Which empty orbitals to use in a restricted T2′ condition

Example 1: hydroxylamine, in 6-31+G

Hydroxylamine (H₃NO, SMILES NO). Its nuclei are fixed at these points, in Å:
N 0.683 0.149 0
O −0.719 −0.14 0
H3 1.061 −0.322 −0.821
H4 1.061 −0.322 0.821
H5 −1.153 0.723 0
We keep 14 electrons in 30 localized RHF/6-31+G orbitals, and freeze 4 core electrons. Filled in Hartree–Fock: 1 = sp(N), 2 = σ(N–O), 3 = σ(N–H3), 4 = σ(N–H4), 5 = sp(O), 6 = pz(O), 7 = σ(O–H5). Empty: 8 = σ*(N–O), 9 = σ*(N–H3), 10 = σ*(N–H4), 11 = σ*(O–H5). Outer (empty, and beyond the valence shells): 12–19 = s, s′, px, py, pz, px′, py′, pz′ on N; 20–27 = s, s′, px, py, pz, px′, py′, pz′ on O; 28 = s on H3; 29 = s on H4; 30 = s on H5.

H is the Hamiltonian in these orbitals, defined by its integrals rounded to doubles, and E₀ is its lowest singlet energy, in this finite basis and not the continuum. Energies are in millihartree, measured from the Hartree–Fock energy, rounded to −130.93270 hartree. Hartree–Fock means the solution that our iterations reach, which need not be the lowest. Bounds are proved, rounding errors included, and other numbers are only computed. The bounds are rounded outwards, and the windows between them come from the printed numbers. A solve can stop short of its optimum, usually by under 0.1 millihartree, so two solves of the same program can differ slightly.

A lower bound L comes from a semidefinite program that writes H − L as a sum of squares, plus terms that vanish at this electron number and spin. The P, Q and G conditions supply the squares O†O in which O is a sum of terms a_p a_q (P), of terms a†_p a†_q (Q), or of terms a†_p a_q and a constant (G). The T2′ condition supplies (C + u)†(C + u) + (C + v)(C + v)†, whose three-body parts cancel. Here C is a sum of cubic terms a†_p a_q a_r, and u and v are sums of single annihilators. We use the doublet part of T2′, in which C has spin ½ and is a sum of terms E_pq a_r, where E_pq = a†_p↑ a_q↑ + a†_p↓ a_q↓. The dual program minimizes the energy over one- and two-electron density matrices that give the vanishing terms a zero mean and no allowed square a negative one. No real state need have these relaxed density matrices. A square's mean is a quadratic form in its coefficients, so each condition says that this form's matrix has no negative eigenvalue. To write it, we normal-order the terms with respect to Hartree–Fock, and count distinct products of spin-orbital operators as orthonormal.

An upper bound comes from a trial state, for which we try two or more choices of orbitals and starting point, suggested by a rough solve with T2′, and keep the most promising. Apart from the bound, we compute the state's second-order perturbation correction, from a random sample of its terms if there are too many to sum.

A selected-CI trial state of about 500,000 determinants in natural orbitals gives E₀ ≤ −262.5, and second-order perturbation theory would lower its energy by 2.3. P, Q and G give E₀ ≥ −323.7, so the window between the bounds is 61.2 wide.

The whole T2′ matrix has rows for 30³ = 27000 index triples pqr. To keep it small, we allow only the triples with all three indices among the 7 occupied orbitals and k of the 23 empty ones, with any u and v. Rotating the empty orbitals among themselves changes neither E₀ nor the bound from P, Q and G, but it does change this restricted bound. So we compare several ways to choose and order them. For each we list the first few by their main components, with their Fock energies and their occupations in the trial state, which has 0.210 electrons in all the empty orbitals. Then for each k we give the share of those electrons that the k orbitals hold, from their unrounded occupations, and the lowest and fifth-lowest eigenvalues of the restricted matrix at the relaxed density matrices of P, Q and G. These are in thousandths. A negative eigenvalue is a violation, and any above −0.05 is shown as 0.

Canonical orbitals diagonalize the spin-averaged Fock matrix, lowest first.
number | main components | Fock energy | occupation
1 | 0.59 outer s′(N) − 0.34 σ*(N–H3) − 0.34 σ*(N–H4) | 111 | 0.005
2 | 0.62 outer px′(N) + 0.44 outer px(N) + 0.35 σ*(O–H5) | 127 | 0.007
3 | 0.78 outer pz′(N) + 0.44 outer pz(N) | 166 | 0.004
4 | 0.71 outer py′(N) + 0.49 outer py(N) | 186 | 0.009
5 | 0.59 outer px(O) + 0.37 outer px′(O) − 0.34 outer px(N) | 244 | 0.003
6 | 0.67 outer py(O) + 0.42 outer py′(O) + 0.31 outer px(O) | 285 | 0.007
7 | 0.86 outer pz(O) + 0.46 outer pz′(O) | 294 | 0.009
Restricted to the first k of these:
k | triples | share of the electrons | lowest eigenvalue | fifth | E₀ ≥ | gain
4 | 1331 | 12% | −3.5 | −1.9 | −323.4 | 0.3
7 | 2744 | 21% | −4.0 | −2.4 | −323.1 | 0.6
12 | 6859 | 59% | −13.7 | −7.9 | −314.8 | 8.9
14 | 9261 | 67% | −16.4 | −9.7 | −310.2 | 13.5
20 | 19683 | 95% | −24.3 | −17.4 | −285.9 | 37.8

Exchange orbitals diagonalize the exchange operator of the occupied orbitals that aren't frozen, largest first.
number | main components | Fock energy | occupation
1 | 0.97 σ*(N–O) | 523 | 0.053
2 | 0.89 σ*(O–H5) + 0.25 outer s(H5) | 944 | 0.027
3 | 0.66 σ*(N–H3) − 0.66 σ*(N–H4) | 883 | 0.026
4 | 0.64 σ*(N–H4) + 0.64 σ*(N–H3) | 922 | 0.022
5 | 0.74 outer pz(O) − 0.58 outer pz′(O) | 1247 | 0.019
6 | 0.61 outer s(O) − 0.46 outer py(O) − 0.41 outer s′(O) | 1535 | 0.013
7 | 0.78 outer py(N) + 0.45 outer s(N) | 1096 | 0.017
Restricted to the first k of these:
k | triples | share of the electrons | lowest eigenvalue | fifth | E₀ ≥ | gain
4 | 1331 | 61% | −13.6 | −8.5 | −315.4 | 8.3
7 | 2744 | 84% | −17.8 | −12.6 | −303.4 | 20.3
12 | 6859 | 93% | −22.2 | −15.4 | −281.1 | 42.6
14 | 9261 | 95% | −23.6 | −16.9 | −276.8 | 46.9
20 | 19683 | 100% | −26.3 | −18.2 | −268.1 | 55.6

MP2 natural orbitals diagonalize the density matrix of MP2's double excitations, most occupied first.
number | main components | Fock energy | occupation
1 | 0.97 σ*(N–O) | 502 | 0.053
2 | 0.84 σ*(O–H5) − 0.39 outer py(O) | 788 | 0.028
3 | 0.57 outer pz(O) + 0.54 σ*(N–H4) − 0.54 σ*(N–H3) | 800 | 0.027
4 | 0.70 outer py(N) + 0.45 σ*(N–H4) + 0.45 σ*(N–H3) | 762 | 0.025
5 | 0.67 outer pz(O) + 0.40 σ*(N–H3) − 0.40 σ*(N–H4) | 914 | 0.021
6 | 0.50 outer py(N) − 0.46 σ*(N–H3) − 0.46 σ*(N–H4) | 828 | 0.018
7 | 0.50 outer s(O) − 0.46 outer py(O) − 0.43 σ*(O–H5) | 1064 | 0.014
Restricted to the first k of these:
k | triples | share of the electrons | lowest eigenvalue | fifth | E₀ ≥ | gain
4 | 1331 | 64% | −12.1 | −6.7 | −318.6 | 5.1
7 | 2744 | 89% | −19.5 | −13.3 | −301.0 | 22.7
12 | 6859 | 97% | −24.8 | −17.4 | −277.6 | 46.1
14 | 9261 | 98% | −25.3 | −17.7 | −274.1 | 49.6
20 | 19683 | 100% | −26.5 | −18.4 | −267.5 | 56.2

Excess orbitals diagonalize the relaxed density matrix of P, Q and G minus the trial state's, largest first.
number | main components | Fock energy | occupation
1 | 0.96 σ*(N–O) | 354 | 0.048
2 | 0.62 σ*(N–H3) + 0.62 σ*(N–H4) + 0.28 σ*(O–H5) | 457 | 0.020
3 | 0.68 σ*(N–H4) − 0.68 σ*(N–H3) | 550 | 0.026
4 | 0.82 σ*(O–H5) − 0.30 σ*(N–H3) − 0.29 σ*(N–H4) | 531 | 0.023
5 | 0.70 outer py(N) + 0.52 outer py(O) + 0.27 outer py′(N) | 610 | 0.018
6 | 0.83 outer pz(O) + 0.40 outer pz(N) | 619 | 0.018
7 | 0.62 outer s(O) + 0.41 σ*(O–H5) + 0.32 outer s(N) | 745 | 0.021
Restricted to the first k of these:
k | triples | share of the electrons | lowest eigenvalue | fifth | E₀ ≥ | gain
4 | 1331 | 56% | −15.0 | −9.9 | −315.7 | 8.0
7 | 2744 | 83% | −20.5 | −14.3 | −305.5 | 18.2
12 | 6859 | 94% | −25.3 | −16.9 | −287.9 | 35.8
14 | 9261 | 96% | −25.8 | −17.5 | −283.5 | 40.2
20 | 19683 | 100% | −26.5 | −18.4 | −268.9 | 54.8

All triples give E₀ ≥ −266.6, a window of 4.1, which is a gain of 57.1. As shares of that gain:
k | share of the triples | best orbitals | worst
4 | 4.9% | exchange, 15% | canonical, 0.5%
7 | 10% | MP2 natural, 40% | canonical, 1.1%
12 | 25% | MP2 natural, 81% | canonical, 16%
14 | 34% | MP2 natural, 87% | canonical, 24%
20 | 73% | MP2 natural, 98% | canonical, 66%

Example 2: the cation H₃N₂O⁺ (SMILES [NH3+]N=O), in 6-31G

The definitions and methods carry over from above, with every symbol now referring to this example.

The cation H₃N₂O⁺ (SMILES [NH3+]N=O, with its heavy atoms numbered from the left). Its nuclei are fixed at these points, in Å:
N1 −0.104 −1.154 0
N2 0.509 0.415 0
O −0.287 1.203 0
H4 0.292 −1.611 0.831
H5 0.292 −1.611 −0.831
H6 −1.13 −1.225 0
We keep 18 electrons in 30 localized RHF/6-31G orbitals, and freeze 6 core electrons. Filled in Hartree–Fock: 1 = σ(N1–N2), 2 = σ(N1–H4), 3 = σ(N1–H5), 4 = σ(N1–H6), 5 = sp(N2), 6 = σ(N2–O), 7 = πz(N2–O), 8 = sp(O), 9 = p(O). Empty: 10 = σ*(N1–N2), 11 = σ*(N1–H4), 12 = σ*(N1–H5), 13 = σ*(N1–H6), 14 = σ*(N2–O), 15 = πz*(N2–O). Outer (empty, and beyond the valence shells): 16–19 = s, px, py, pz on N1; 20–23 = s, px, py, pz on N2; 24–27 = s, px, py, pz on O; 28 = s on H4; 29 = s on H5; 30 = s on H6.

Energies are in millihartree, measured from the Hartree–Fock energy, rounded to −185.02102 hartree.

A selected-CI trial state of about 1 million determinants in localized orbitals gives E₀ ≤ −392.2, and second-order perturbation theory would lower its energy by 5.6. P, Q and G give E₀ ≥ −503.2, so the window between the bounds is 111.0 wide.

The whole T2′ matrix has rows for 30³ = 27000 index triples pqr. To keep it small, we allow only the triples with at least two indices among the 9 occupied orbitals and k of the 21 empty ones, with any u and v. Rotating the empty orbitals among themselves changes neither E₀ nor the bound from P, Q and G, but it does change this restricted bound. So we compare several ways to choose and order them. For each we list the first few by their main components, with their Fock energies and their occupations in the trial state, which has 0.353 electrons in all the empty orbitals.

Canonical orbitals diagonalize the spin-averaged Fock matrix, lowest first.
number | main components | Fock energy | occupation
1 | 0.98 πz*(N2–O) | −179 | 0.084
2 | 0.95 σ*(N1–N2) | −93 | 0.088
3 | 0.50 σ*(N1–H5) + 0.50 σ*(N1–H4) + 0.46 σ*(N1–H6) | −33 | 0.014
4 | 0.59 σ*(N1–H5) − 0.59 σ*(N1–H4) − 0.36 outer s(H5) | 39 | 0.014
5 | 0.69 σ*(N1–H6) − 0.42 outer s(H6) − 0.32 σ*(N1–H4) | 41 | 0.014
6 | 0.69 σ*(N2–O) + 0.43 outer py(N2) − 0.41 outer px(N2) | 269 | 0.013
Restricted to the first k of these:
k | triples | share of the electrons | lowest eigenvalue | fifth | E₀ ≥ | gain
2 | 8228 | 49% | −44.1 | −25.7 | −434.6 | 68.6
5 | 12152 | 61% | −46.1 | −26.9 | −425.6 | 77.6
7 | 14848 | 66% | −46.6 | −28.8 | −418.1 | 85.1
8 | 16184 | 70% | −46.9 | −30.5 | −415.6 | 87.6
12 | 21168 | 80% | −47.5 | −33.0 | −408.1 | 95.1

Localized orbitals are those listed above, valence before outer, and then by falling occupation in the trial state.
number | main components | Fock energy | occupation
1 | σ*(N1–N2) | −43 | 0.098
2 | πz*(N2–O) | −148 | 0.090
3 | σ*(N2–O) | 543 | 0.027
4 | σ*(N1–H6) | 272 | 0.022
5 | σ*(N1–H4) | 266 | 0.022
6 | σ*(N1–H5) | 266 | 0.022
Restricted to the first k of these:
k | triples | share of the electrons | lowest eigenvalue | fifth | E₀ ≥ | gain
2 | 8228 | 53% | −44.1 | −26.5 | −433.7 | 69.5
5 | 12152 | 74% | −46.3 | −29.5 | −420.2 | 83.0
7 | 14848 | 82% | −47.3 | −30.9 | −413.9 | 89.3
8 | 16184 | 84% | −47.4 | −31.4 | −412.0 | 91.2
12 | 21168 | 92% | −47.9 | −33.3 | −405.5 | 97.7

Exchange orbitals diagonalize the exchange operator of the occupied orbitals that aren't frozen, largest first.
number | main components | Fock energy | occupation
1 | 0.95 σ*(N1–N2) | 66 | 0.098
2 | 0.96 πz*(N2–O) + 0.26 outer pz(O) | 8 | 0.089
3 | 0.95 σ*(N2–O) | 687 | 0.029
4 | 0.67 σ*(N1–H4) − 0.67 σ*(N1–H5) | 579 | 0.023
5 | 0.81 σ*(N1–H6) − 0.35 σ*(N1–H4) − 0.35 σ*(N1–H5) | 589 | 0.023
6 | 0.54 σ*(N1–H5) + 0.54 σ*(N1–H4) + 0.46 σ*(N1–H6) | 622 | 0.019
Restricted to the first k of these:
k | triples | share of the electrons | lowest eigenvalue | fifth | E₀ ≥ | gain
2 | 8228 | 53% | −44.0 | −26.6 | −433.6 | 69.6
5 | 12152 | 74% | −45.9 | −29.2 | −420.5 | 82.7
7 | 14848 | 82% | −47.1 | −30.5 | −413.4 | 89.8
8 | 16184 | 86% | −47.3 | −31.9 | −410.8 | 92.4
12 | 21168 | 93% | −47.8 | −33.7 | −404.4 | 98.8

MP2 natural orbitals diagonalize the density matrix of MP2's double excitations, most occupied first.
number | main components | Fock energy | occupation
1 | 0.99 πz*(N2–O) | −82 | 0.091
2 | 0.97 σ*(N1–N2) | 30 | 0.100
3 | 0.94 σ*(N2–O) | 669 | 0.029
4 | 0.79 σ*(N1–H6) − 0.34 σ*(N1–H4) − 0.34 σ*(N1–H5) | 439 | 0.024
5 | 0.66 σ*(N1–H4) − 0.66 σ*(N1–H5) − 0.37 outer pz(N1) | 442 | 0.024
6 | 0.55 σ*(N1–H5) + 0.55 σ*(N1–H4) + 0.46 σ*(N1–H6) | 443 | 0.020
Restricted to the first k of these:
k | triples | share of the electrons | lowest eigenvalue | fifth | E₀ ≥ | gain
2 | 8228 | 54% | −44.1 | −26.7 | −433.6 | 69.6
5 | 12152 | 76% | −45.9 | −29.2 | −420.4 | 82.8
7 | 14848 | 85% | −47.1 | −31.3 | −413.2 | 90.0
8 | 16184 | 88% | −47.4 | −32.3 | −410.4 | 92.8
12 | 21168 | 95% | −47.9 | −33.9 | −404.3 | 98.9

Excess orbitals diagonalize the relaxed density matrix of P, Q and G minus the trial state's, largest first.
number | main components | Fock energy | occupation
1 | 0.99 πz*(N2–O) | −161 | 0.089
2 | 0.99 σ*(N1–N2) | −64 | 0.098
3 | 0.72 σ*(N1–H6) + 0.40 σ*(N1–H5) + 0.40 σ*(N1–H4) | 258 | 0.019
4 | 0.52 σ*(N1–H6) + 0.47 σ*(N2–O) − 0.37 σ*(N1–H4) | 290 | 0.018
5 | 0.70 σ*(N1–H5) − 0.70 σ*(N1–H4) | 269 | 0.022
6 | 0.58 σ*(N2–O) + 0.42 σ*(N1–H4) + 0.42 σ*(N1–H5) | 408 | 0.020
Restricted to the first k of these:
k | triples | share of the electrons | lowest eigenvalue | fifth | E₀ ≥ | gain
2 | 8228 | 53% | −44.2 | −26.5 | −433.7 | 69.5
5 | 12152 | 69% | −46.7 | −29.0 | −421.7 | 81.5
7 | 14848 | 80% | −47.3 | −31.1 | −413.1 | 90.1
8 | 16184 | 84% | −47.5 | −32.6 | −409.9 | 93.3
12 | 21168 | 93% | −48.0 | −33.9 | −404.3 | 98.9

All triples give E₀ ≥ −401.5, a window of 9.3, which is a gain of 101.7. As shares of that gain:
k | share of the triples | best orbitals | worst
2 | 30% | exchange and MP2 natural, 68% | canonical, 67%
5 | 45% | localized, 82% | canonical, 76%
7 | 55% | excess, 89% | canonical, 84%
8 | 60% | excess, 92% | canonical, 86%
12 | 78% | MP2 natural and excess, 97% | canonical, 94%

Example 3: nitrosamine with its N1–H5 bond stretched to 1.65 Å, in 6-311G

The definitions and methods carry over from above, with every symbol now referring to this example.

Nitrosamine (H₂N₂O, SMILES NN=O, with its heavy atoms numbered from the left), with its N1–H5 bond stretched from 1.01 to 1.65 Å. Its nuclei are fixed at these points, in Å:
N1 0.154 −0.989 0
N2 −0.472 0.158 0
O 0.227 1.155 0
H4 1.174 −1.056 0
H5 −0.761 −2.363 0
We keep 18 electrons in 42 localized RHF/6-311G orbitals, and freeze 6 core electrons. Filled in Hartree–Fock: 1 = pz(N1), 2 = σ(N1–N2), 3 = σ(N1–H4), 4 = σ(N1–H5), 5 = sp(N2), 6 = σ(N2–O), 7 = πz(N2–O), 8 = s(O), 9 = p(O). Empty: 10 = σ*(N1–N2), 11 = πz*(N1–N2–O), 12 = σ*(N1–H4), 13 = σ*(N1–H5), 14 = σ*(N2–O). Outer (empty, and beyond the valence shells): 15–22 = s, s′, px, py, pz, px′, py′, pz′ on N1; 23–30 = s, s′, px, py, pz, px′, py′, pz′ on N2; 31–38 = s, s′, px, py, pz, px′, py′, pz′ on O; 39–40 = s, s′ on H4; 41–42 = s, s′ on H5.

Energies are in millihartree, measured from the Hartree–Fock energy, rounded to −184.64306 hartree.

A selected-CI trial state of about 1 million determinants in localized orbitals gives E₀ ≤ −421.1, and second-order perturbation theory would lower its energy by 12.5. P, Q and G give E₀ ≥ −575.1, so the window between the bounds is 154.0 wide.

The whole T2′ matrix has rows for 42³ = 74088 index triples pqr. To keep it small, we allow only the triples with all three indices among the 9 occupied orbitals and k of the 33 empty ones, with any u and v. Rotating the empty orbitals among themselves changes neither E₀ nor the bound from P, Q and G, but it does change this restricted bound. So we compare several ways to choose and order them. For each we list the first few by their main components, with their Fock energies and their occupations in the trial state, which has 0.415 electrons in all the empty orbitals.

Canonical orbitals diagonalize the spin-averaged Fock matrix, lowest first.
number | main components | Fock energy | occupation
1 | 0.92 σ*(N1–H5) + 0.31 outer s(H5) | 9 | 0.100
2 | 0.98 πz*(N1–N2–O) | 130 | 0.104
3 | 0.71 outer s(H4) + 0.64 σ*(N1–H4) | 175 | 0.014
4 | 0.93 outer s(H5) − 0.30 σ*(N1–H5) | 354 | 0.014
5 | 0.71 σ*(N1–N2) − 0.47 outer py(N1) − 0.32 σ*(N2–O) | 436 | 0.021
6 | 0.49 σ*(N2–O) − 0.48 outer s(H4) + 0.41 σ*(N1–H4) | 462 | 0.017
7 | 0.57 σ*(N2–O) − 0.44 σ*(N1–H4) + 0.43 outer s(H4) | 659 | 0.017
8 | 0.82 outer pz(N1) + 0.52 outer pz(N2) | 748 | 0.013
9 | 0.56 outer py(N2) − 0.45 outer py(N1) − 0.38 outer px(N2) | 792 | 0.009
10 | 0.79 outer px(N2) − 0.36 outer s(N2) + 0.27 outer px(N1) | 809 | 0.015
Restricted to the first k of these:
k | triples | share of the electrons | lowest eigenvalue | fifth | E₀ ≥ | gain
6 | 3375 | 65% | −41.3 | −23.6 | −556.8 | 18.3
11 | 8000 | 80% | −51.2 | −30.4 | −530.5 | 44.6
18 | 19683 | 97% | −61.4 | −40.8 | −478.1 | 97.0
22 | 29791 | 98% | −62.2 | −42.2 | −465.3 | 109.8
28 | 50653 | 100% | −62.6 | −42.9 | −449.2 | 125.9

Localized orbitals are those listed above, valence before outer, and then by falling occupation in the trial state.
number | main components | Fock energy | occupation
1 | σ*(N1–H5) | 90 | 0.115
2 | πz*(N1–N2–O) | 168 | 0.112
3 | σ*(N1–N2) | 639 | 0.037
4 | σ*(N2–O) | 712 | 0.034
5 | σ*(N1–H4) | 529 | 0.026
6 | outer pz(N1) | 843 | 0.013
7 | outer px(O) | 1405 | 0.008
8 | outer px(N2) | 890 | 0.008
9 | outer s(O) | 2751 | 0.008
10 | outer pz(O) | 1353 | 0.007
Restricted to the first k of these:
k | triples | share of the electrons | lowest eigenvalue | fifth | E₀ ≥ | gain
6 | 3375 | 81% | −51.4 | −31.5 | −536.4 | 38.7
11 | 8000 | 90% | −55.3 | −34.5 | −513.2 | 61.9
18 | 19683 | 97% | −60.1 | −40.0 | −476.1 | 99.0
22 | 29791 | 99% | −61.9 | −41.9 | −460.6 | 114.5
28 | 50653 | 100% | −62.4 | −42.8 | −447.8 | 127.3

Relaxed natural orbitals diagonalize the relaxed density matrix of P, Q and G, most occupied first.
number | main components | Fock energy | occupation
1 | 0.97 σ*(N1–H5) | 48 | 0.115
2 | πz*(N1–N2–O) | 183 | 0.113
3 | 0.69 σ*(N1–N2) + 0.64 σ*(N1–H4) | 524 | 0.037
4 | 0.91 σ*(N2–O) − 0.34 σ*(N1–N2) | 682 | 0.036
5 | 0.68 σ*(N1–H4) − 0.62 σ*(N1–N2) − 0.32 σ*(N2–O) | 627 | 0.026
6 | 0.50 outer s(O) + 0.49 outer s(N2) + 0.37 outer px(O) | 903 | 0.011
7 | 0.52 outer px(N2) + 0.48 outer px(O) − 0.39 outer py(O) | 1026 | 0.014
8 | 0.91 outer pz(N1) + 0.39 outer pz(N2) | 866 | 0.013
9 | 0.56 outer s(O) + 0.42 outer py(O) + 0.40 outer px(N2) | 1093 | 0.010
10 | 0.78 outer pz(O) + 0.42 outer pz(N2) + 0.39 outer pz′(O) | 1176 | 0.010
Restricted to the first k of these:
k | triples | share of the electrons | lowest eigenvalue | fifth | E₀ ≥ | gain
6 | 3375 | 82% | −51.5 | −31.5 | −537.1 | 38.0
11 | 8000 | 94% | −58.6 | −37.3 | −504.2 | 70.9
18 | 19683 | 99% | −62.2 | −42.1 | −466.6 | 108.5
22 | 29791 | 99% | −62.5 | −42.8 | −457.2 | 117.9
28 | 50653 | 100% | −62.7 | −43.2 | −444.4 | 130.7

Excess orbitals diagonalize the relaxed density matrix of P, Q and G minus the trial state's, largest first.
number | main components | Fock energy | occupation
1 | 0.94 σ*(N1–H5) | 32 | 0.111
2 | πz*(N1–N2–O) | 161 | 0.112
3 | 0.88 σ*(N1–H4) + 0.26 σ*(N1–N2) | 401 | 0.032
4 | 0.80 σ*(N1–N2) + 0.38 σ*(N2–O) − 0.26 σ*(N1–H4) | 600 | 0.027
5 | 0.82 σ*(N2–O) − 0.47 σ*(N1–N2) | 611 | 0.033
6 | 0.53 outer s(N2) + 0.39 outer s(O) + 0.36 outer s(H4) | 820 | 0.013
7 | 0.60 outer px(N2) + 0.36 outer px(N1) + 0.35 outer px(O) | 866 | 0.012
8 | 0.63 outer pz(N2) + 0.58 outer pz(O) + 0.46 outer pz(N1) | 909 | 0.010
9 | 0.56 outer py(N2) + 0.46 outer s(O) + 0.37 outer py(O) | 980 | 0.010
10 | 0.48 outer px(N1) − 0.46 outer py(N1) + 0.39 outer s(H4) | 762 | 0.005
Restricted to the first k of these:
k | triples | share of the electrons | lowest eigenvalue | fifth | E₀ ≥ | gain
6 | 3375 | 79% | −51.1 | −31.0 | −538.5 | 36.6
11 | 8000 | 91% | −58.6 | −37.2 | −509.2 | 65.9
18 | 19683 | 98% | −62.1 | −42.1 | −468.4 | 106.7
22 | 29791 | 99% | −62.5 | −42.7 | −458.5 | 116.6
28 | 50653 | 100% | −62.7 | −43.2 | −444.3 | 130.8

All triples give E₀ ≥ −442.8, a window of 21.7, which is a gain of 132.3. As shares of that gain:
k | share of the triples | best orbitals | worst
6 | 4.6% | localized, 29% | canonical, 14%
11 | 11% | relaxed natural, 54% | canonical, 34%
18 | 27% | relaxed natural, 82% | canonical, 73%
22 | 40% | relaxed natural, 89% | canonical, 83%
28 | 68% | excess, 99% | canonical, 95%